An image state above a dielectric film

A film of thickness d = 20 and permittivity 11/9 lies on a substrate of permittivity 11/3, so v = 0.025/z + 0.12375Σ (−0.05)ⁿ⁻¹/(z + 20n) over n ≥ 1. In atomic units H = −½ d²/dz² + V on the continuum z > 0, with a hard wall at 0 and V = −v. Enclose E, the third level.

Bounds are rounded outwards (lower ones down, upper ones up), and coefficients so as to raise the parabola. Gaps and percentages come from the printed numbers.

Near 0, v ≈ 0.025/z + 0.006038, and far out v ≈ (1/7)/z − (110/49)/z². Since V ≥ −(1/7)/z, the Coulomb level with two nodes, n = 3, gives E ≥ −(1/7)²/(2·3²) = −1/882. V is concave in z², so it lies below the parabola −0.000821 + 0.000000004561z² that touches at z = 240. Its frequency is ω = √0.000000009122, so E ≤ −0.000821 + 5.5ω ≤ −0.000295.

Some values, each from the unrounded v:
z | z·v | V | parabola
5 | 0.0491 | −0.00982 | −8.21e-4
20 | 0.0849 | −0.00424 | −8.19e-4
40 | 0.105 | −0.00261 | −8.14e-4
80 | 0.120 | −0.00150 | −7.92e-4
100 | 0.124 | −0.00124 | −7.75e-4
200 | 0.133 | −6.63e-4 | −6.39e-4
400 | 0.137 | −3.44e-4 | −9.12e-5
800 | 0.140 | −1.75e-4 | 0.00210

Temple's E ≥ ⟨H⟩ − variance/(ρ − ⟨H⟩) needs a floor ρ under all but three levels. Counting nodes in a staircase below V gives ρ = −0.000413.

Lehmann's and Ritz's bounds from z (1 + (α − 0.025)z)exp(−αz), with a geometric sequence of α chosen afresh in each row. The moments (uncertified) are Ritz's, and the variance is that of the mixture with the highest Temple bound. Gaps are relative to the binding at the best upper bound.
functions | first α | ratio | ⟨z⟩ | ⟨v⟩ | variance | lower | upper | gap/binding | seconds, given the α
3 | 0.028 | 1.2 | 165 | 0.00101 | 7.5e-10 | −0.0006341 | −0.0006305 | 0.0057 | 0.03
4 | 0.03 | 1.2 | 156 | 0.00109 | 5.0e-12 | −0.000633020 | −0.000632997 | 3.6e-5 | 0.02
5 | 0.03 | 1.2 | 156 | 0.00109 | 5.9e-12 | −0.000633017 | −0.000632999 | 2.8e-5 | 0.02
7 | 0.02 | 1.2 | 155 | 0.00109 | 2.4e-13 | −0.00063301416 | −0.00063301325 | 1.4e-6 | 0.02
10 | 0.02 | 1.2 | 155 | 0.00109 | 5.4e-15 | −0.000633013298 | −0.000633013278 | 3.2e-8 | 0.03

So −0.000633013298 ≤ E ≤ −0.000633013278. Half of the variance comes from z < 100 with three functions, and from z < 330 with 10. Relative to the binding energy, the earlier lower bound falls short of the best upper one by 79% (Coulomb). The state is bound by about 17.2 meV, 8.2 nm above the wall on average.

Varying d:
d | parabola | lower | upper
7 | −0.00032 | −0.00080893 | −0.00080889
14 | −0.000306 | −0.00069529 | −0.00069527
20 | −0.000295 | −0.00063302 | −0.00063301
28 | −0.000282 | −0.00057342 | −0.00057341
56 | −0.000249 | −0.00045296 | −0.00045295